Exactly solvable pieces for the SU(4) Heisenberg model on the stacked Lieb lattice, J = (1, 1/2, 2/3)

SU(4) spins, each with four colours, sit on the infinite stacked Lieb lattice (identical layers directly above each other). Its 3D cell has three sites (A, B1, B2), and B1(0,1,0) is B1 shifted by (0,1,0) cells. Each cell's seven bonds form three symmetry classes:
class 1, J₁ = 1: A–B1, A–B1(0,1,0), A–B2, A–B2(1,0,0) (in a layer, making sheets)
class 2, J₂ = 1/2: A–A(0,0,1) (between layers, making chains)
class 3, J₃ = 2/3: B1–B1(0,0,1), B2–B2(0,0,1) (between layers, making chains)
H = Σ J Pᵢⱼ counts each bond once, and Pᵢⱼ swaps two sites' colours. Bound the ground-state energy per site, e.

Decimal bounds are rounded outwards (lower ones down, upper ones up). Gaps and percentages come from the printed numbers.

Let pₖ be the mean of ⟨P⟩ over class k. The classes have 4/3, 1/3 and 2/3 bonds per site, so e = (4/3)p₁ + (1/6)p₂ + (4/9)p₃. An operator inequality on a small piece, averaged over its symmetry copies, constrains p₁, p₂ and p₃ in any state. Minimizing e under such constraints gives a lower bound. A piece's sites are numbered as listed. The sum C of all swaps within a set equals Σ (column − row) over the boxes of its Young diagram, which has at most four rows, and subsets' diagrams combine by the Littlewood–Richardson rule. Diagrams are given by row lengths, in the order of the C terms.

Single bonds allow −1 ≤ p₁, p₂, p₃ ≤ 1, so e ≥ −35/18, with the optimum p = (−1, −1, −1).

Stars.
(a) On the four-arm star {A, B1, B2, B1(0,1,0), B2(1,0,0)}, P₁₂+P₁₃+P₁₄+P₁₅ = C(1…5) − C(2…5) has minimum −3, at [2,1³] [2,1,1] (C = −5, −2), and next −2, for example at [2,2,1] [2,2] (C = −2, 0). Its four bonds of class 1 give 4p₁ ≥ −3, which the last optimum's −4 violates.
(b) The four-arm star {B1, A, A(0,−1,0), B1(0,0,1), B1(0,0,−1)} has the levels of (a). Its bonds 1–2, 1–3 (class 1) and 1–4, 1–5 (class 3) give 2p₁ + 2p₃ ≥ −3, which the last optimum's −4 violates.
(c) On the six-arm star {A, B1, B2, A(0,0,1), A(0,0,−1), B1(0,1,0), B2(1,0,0)}, P₁₂+P₁₃+P₁₄+P₁₅+P₁₆+P₁₇ = C(1…7) − C(2…7) has minimum −3, at [2³,1] [2³] (C = −6, −3), [3,2,1,1] [3,2,1] (C = −3, 0) and [4,1³] [4,1,1] (C = 0, 3), and next −2. Its bonds 1–2, 1–3, 1–6, 1–7 (class 1) and 1–4, 1–5 (class 2) give 4p₁ + 2p₂ ≥ −3, which the last optimum's −6 violates.
By (a), (b) and (c), e = (5/36)(4p₁) + (2/9)(2p₁ + 2p₃) + (1/12)(4p₁ + 2p₂) ≥ −5/12 − 2/3 − 1/4 = −4/3, now at p = (−3/4, 0, −3/4).

Complete multipartite pieces gain nothing, as p = (−3/4, 0, −3/4) still satisfies the one inequality kept for these pieces: 2p₁ + p₂ + p₃ ≥ −4, from equal weights on the square {A, B1(0,0,1), B1, A(0,0,1)} (opposite corners first).

Trial states give upper bounds.
A group of n sites, antisymmetrized in n colours, has P = −1 inside. Between groups of n and m sites with s colours in common, ⟨P⟩ = s/(nm).
Colour {A, B1, B2} with 1,2,3 and {A(0,0,1), B1(0,0,1), B2(0,0,1)} with 1,2,4, and repeat by (1,0,1), (0,1,1) and (0,0,2). Then p₁ = (4 × (−1) + 4 × 2/9)/8 = −7/18, p₂ = 2/9 and p₃ = 2/9, so e ≤ −31/81 < −0.3827.
Colour {A, B1, B1(0,1,0), B2(1,0,0)} with 1,2,3,4, {B2, A(−1,0,0), B2(0,0,1), A(−1,0,1)} with 1,2,3,4 and {A(0,0,1), B1(0,0,1), B1(0,1,1), B2(1,0,1)} with 1,2,3,4, and repeat by (1,1,0), (1,−1,0) and (0,0,2). Then p₁ = (8 × (−1) + 8 × 1/4)/16 = −3/8, p₂ = (−1 + 3 × 1/4)/4 = −1/16 and p₃ = (−1 + 7 × 1/4)/8 = 3/32, so e ≤ −15/32 = −0.46875.
Random colours have e = 35/72, and the second state gains 275/288 on that.

Each row keeps the pieces above it, except in the last column. Gaps run from the exact fractions above to the −15/32 of the second state, relative to that gain.
pieces added | inequalities kept for these pieces (the strongest for each left side) | e ≥ | gap | e ≥ from these and single bonds
single bonds | 6 | −1.9445 | 155% | −1.9445
stars | 10 | −1.3334 | 91% | −1.3334
complete multipartite pieces | 1 | −1.3334 | 91% | −1.9445
Of the inequalities kept in all rows together, seven aren't printed above, as no bound in the table needs them.

So −1.3334 ≤ e ≤ −0.4687. The second state leaves slack 3/2 in (a), 39/16 in (b) and 11/8 in (c). Multiplied by 5/36, 2/9 and 1/12, that is 24%, 63% and 13% of the gap of 83/96. With e ≤ −15/32, single bonds and the lettered inequalities force −0.750 ≤ p₁ ≤ 0.107.

Varying J₃ alone needs no new inequality. The bound is then a broken line:
J₃ | optimal p | e ≥
0 to 3/2 | (−3/4, 0, −3/4) | −1 − (1/2)J₃
3/2 to 2 | (−1/2, −1/2, −1) | −3/4 − (2/3)J₃